Quantum Max Cut on a graph with 13 vertices and 21 edges

On 13 qubits, hᵢⱼ = (1 − SWAPᵢⱼ)/2 projects on a singlet. Bound the top eigenvalue λ of Σ hᵢⱼ over the 21 edges 1–2, 1–5, 1–9, 2–3, 2–5, 3–4, 3–13, 4–5, 4–12, 5–6, 6–7, 6–8, 7–8, 7–13, 8–9, 8–10, 9–10, 10–11, 11–12, 11–13, 12–13.

Bounds are rounded outwards (lower ones down, upper ones up). Percentages come from the printed bounds, and the share of λ that the matching achieves is rounded down.

Any state's score bounds λ from below. A maximum cut, {1,2,4,6,8,11,13} | {3,5,7,9,10,12}, misses 1–2, 6–8, 9–10, 11–13, and scores 17/2 as a product state. Singlets on the matching 1–9, 2–3, 4–12, 6–8, 7–13, 10–11 leave 1/4 on the other edges, and score 6 + 15/4 = 9.75.

From above, a star of d edges has Σh ≤ (d+1)/2, so the positive parts of 2⟨h⟩ − 1 form a fractional matching. Its dual, yᵢ + yⱼ ≥ 1 with y = 1/2 on every vertex, gives λ ≤ (21 + 6.5)/2 = 13.75.

Squares of Hermitian operators are nonnegative, and expand by h² = h and {hᵢⱼ, hᵢₖ} = (hᵢⱼ + hᵢₖ − hⱼₖ)/2. Images are under (1 11)(2 12)(3 4)(5 13)(6 7)(9 10).
  (6 − 3h₁,₂ − 2h₁,₅ − 4h₁,₉)² = 36 − 18h₁,₂ − 13h₁,₅ − 22h₁,₉ − 3h₂,₅ − 6h₂,₉ − 4h₅,₉, weight 9, 2 images
  (5 − 3(h₁,₂ + h₂,₃) − 2h₂,₅)² = 25 − 13.5(h₁,₂ + h₂,₃) − 10h₂,₅ − 4.5h₁,₃ − 3(h₁,₅ + h₃,₅), weight 6, 2 images
  (5 − 3h₂,₃ − 2(h₃,₄ + h₃,₁₃))² = 25 − 15h₂,₃ − 11(h₃,₄ + h₃,₁₃) − 3(h₂,₄ + h₂,₁₃) − 2h₄,₁₃, weight 12, 2 images
  (8 − 2(h₁,₅ + h₄,₅) − 3h₂,₅ − 5h₅,₆)² = 64 − 18(h₁,₅ + h₄,₅) − 25.5h₂,₅ − 37.5h₅,₆ − 3(h₁,₂ + h₂,₄) − 2h₁,₄ − 5(h₁,₆ + h₄,₆) − 7.5h₂,₆, weight 7, 2 images
  (4 − 3h₁,₉ − 2h₈,₉ − h₉,₁₀)² = 16 − 10.5h₁,₉ − 8h₈,₉ − 4.5h₉,₁₀ − 3h₁,₈ − 1.5h₁,₁₀ − h₈,₁₀, weight 6, 2 images
  (3 − 2(h₆,₇ + h₆,₈ + h₇,₈))² = 9 − 6(h₆,₇ + h₆,₈ + h₇,₈), weight 44
  (3 − 2(h₈,₉ + h₈,₁₀ + h₉,₁₀))² = 9 − 6(h₈,₉ + h₈,₁₀ + h₉,₁₀), weight 35
The weighted sum is ≥ 0, with constant 2×9×36 + 2×6×25 + 2×12×25 + 2×7×64 + 2×6×16 + 44×9 + 35×9 = 3347. Dropping non-edges, each coefficient of −h should reach 264:
  1–2, 11–12: 9×18 + 6×13.5 + 7×3 = 264
  1–5, 11–13: 9×13 + 6×3 + 7×18 = 261, short by 3 each
  1–9, 10–11: 9×22 + 6×10.5 = 261, short by 3 each
  2–3, 4–12: 6×13.5 + 12×15 = 261, short by 3 each
  2–5, 12–13: 9×3 + 6×10 + 7×25.5 = 265.5
  3–4: 2×12×11 = 264
  3–13, 4–5: 12×11 + 7×18 = 258, short by 6 each
  5–6, 7–13: 7×37.5 = 262.5, short by 1.5 each
  6–7: 44×6 = 264
  6–8, 7–8: 44×6 = 264
  8–9, 8–10: 6×8 + 6×1 + 35×6 = 264
  9–10: 2×6×4.5 + 35×6 = 264
Since h ≤ 1, λ ≤ (3347 + 33)/264 < 12.8031.

Diagonalization certifies 11.4854 ≤ λ ≤ 11.4855. Measured from the lower end, the stars are 20% off and these squares 11%. At level k of a hierarchy, a semidefinite program finds the best sum of squares of degree-k polynomials in Paulis or swaps:
  Pauli level 1 (42 moments): λ ≤ 16.1035, 40% off
  swap level 1 (1137 moments, 0.6 s): λ ≤ 12.0550, 5.0% off
  Pauli level 2 (1137 moments, 1 s): λ ≤ 11.7686, 2.5% off

Uncertified ⟨h⟩ at swap level 1 (in brackets, the top eigenstate), for one edge of each symmetry class: 0.55 (0.37) on 1–2, 0.38 (0.28) on 1–5, 0.79 (0.86) on 1–9, 0.74 (0.72) on 2–3, 0.50 (0.63) on 2–5, 0.59 (0.60) on 3–4, 0.57 (0.58) on 3–13, 0.73 (0.67) on 5–6, 0.49 (0.72) on 6–7, 0.49 (0.31) on 6–8, 0.53 (0.48) on 8–9, 0.40 (0.36) on 9–10. The relaxation puts 24.337 on the 78 pairs within {1…13}, where a total spin ≥ 1/2 allows (13 − 1)(13 + 3)/8 = 24. That constraint alone gives 11.9673, closing 15% of the gap.

By the printed squares alone, the matching achieves 9.75/12.8031 ≥ 76.1% of λ.